Young-diagram inequalities for an SU(3) strip with two sites and one square per cell

For each n ∈ ℤ, the sites aₙ and bₙ have three states (colours), P swaps two sites, and

H = Σₙ [P(aₙ, bₙ) + P(bₙ, aₙ₊₂) + P(aₙ, aₙ₊₁)].

Bound the ground-state energy per cell, e, in exact rationals.

Bounds and percentage ranges are rounded outwards (lower ends down, upper ends up), but values after ≈ are rounded to the nearest. The gap and percentages come from the printed bounds.

Averaged over n, let x = ⟨P(aₙ, bₙ) + P(bₙ, aₙ₊₂)⟩/2 and y = ⟨P(aₙ, aₙ₊₁)⟩, so that e = 2x + y. A block here is two groups of sites, with one coupling inside each and one between them. The sum P(A) of all swaps in a group equals Σ(column − row) over the boxes of its Young diagram, which has at most three rows and is written by row lengths. The swaps across are P(A; B) = P(A ∪ B) − P(A) − P(B), and α⊗β → γ gives the diagrams of A, B and A ∪ B. A block's lowest level, averaged over its images under the lattice's symmetries, is a linear inequality on the means, and a linear program combines these.

Single bonds give x ≥ −1 and y ≥ −1, so e ≥ −2 − 1 = −3. Such blocks of three gain nothing in x and y alone.

Blocks of four sites:
- P(a₁, a₃; b₁, a₂) is least for [11]⊗[2] → [211], at −2 + 1 − 1 = −2, tied with [2]⊗[11] → [211] and [2]⊗[2] → [22], so x + y ≥ −1 (the last optimum had −2).
Then e = x + (x + y) ≥ −1 − 1 = −2. An optimal point is x = −1, y = 0. Such blocks of five or six gain nothing in x and y alone.

Bring in the uncoupled p = ⟨P(aₙ, aₙ₊₂)⟩, which must cancel in the end:
- P(a₁, b₁, a₂, b₃, a₄; a₃) is least for [32]⊗[1] → [321], at 0 − 2 = −2, tied with [41]⊗[1] → [411], so 2x + 2y + p ≥ −2.
- 2P(a₁, a₃; b₁) − P(a₁, a₃) is least for [11]⊗[1] → [111], at 2(−3 + 1) − (−1) = −3, tied with [2]⊗[1] → [21], so 4x − p ≥ −3.
Then e = (1/2)(x + y) + (1/4)(2x + 2y + p) + (1/4)(4x − p) ≥ −1/2 − 1/2 − 3/4 = −7/4 = −1.75. An optimal point is x = −3/4, y = −1/4, p = 0.

All two-group blocks of up to six among seven consecutive sites (ordered a₁, b₁, a₂, …), with 10 unknowns, stay at −7/4. The uncoupled p was picked with hindsight, by trying subsets of the means in this program's certificate.

From above, take products of antisymmetrized blocks. A swap is −1 inside one, and between blocks its mean is the chance of equal colours. Periods of 1, 2, 3 and 4 cells were searched.
- Single sites, repeated every two cells: give colour 1 to a₁, b₂ and colour 2 to b₁, a₂. Then x = 0 and y = 0, so e ≤ 0.
- Pairs, repeated every three cells: antisymmetrize b₁a₃ in colours {1, 2} and a₂b₂ in colours {1, 2}; give colour 3 to a₁, b₃. Then x = (4×0 − 2×1)/6 = −1/3 and y = (2×0 + 1/2)/3 = 1/6, so e ≤ −1/2 = −0.5.
- Up to three sites, repeated every three cells: antisymmetrize a₁a₂b₂ in a singlet and b₁a₃b₃ in a singlet. Then x = (3×1/3 − 3×1)/6 = −1/3 and y = (−1 + 2×1/3)/3 = −1/9, so e ≤ −7/9 ≈ −0.7778.

Numerically, weighted clusters of 9 sites certify e ≥ −1.455 (1 s), and a matrix-product state of bond dimension 32 certifies e ≤ −1.293 (3 s). The gap between the rational bounds −7/4 and −7/9 is 0.972, about 42% of the best upper bound's depth below the infinite-temperature energy of 1. By the numerical bounds, the rational lower bound's own error is 30 to 48% of that gap.

The matrix-product state has x = −0.569, y = −0.156 and p = 0.281 (uncertified). Its excess over −7/4, which includes its own error, is the sum of each inequality's slack times its multiplier:

inequality | slack | multiplier | product
x + y ≥ −1 | 0.275 | 1/2 | 0.138
2x + 2y + p ≥ −2 | 0.831 | 1/4 | 0.208
4x − p ≥ −3 | 0.443 | 1/4 | 0.111

These products, from the rounded means, add up to 0.457.

With coupling J on the y bonds, e = 2x + Jy. Leaving out the uncoupled pairs, the inequalities above give:

J | optimal x, y | e ≥
0 to 2 | −1, 0 | −2
2 to 4 | 0, −1 | −J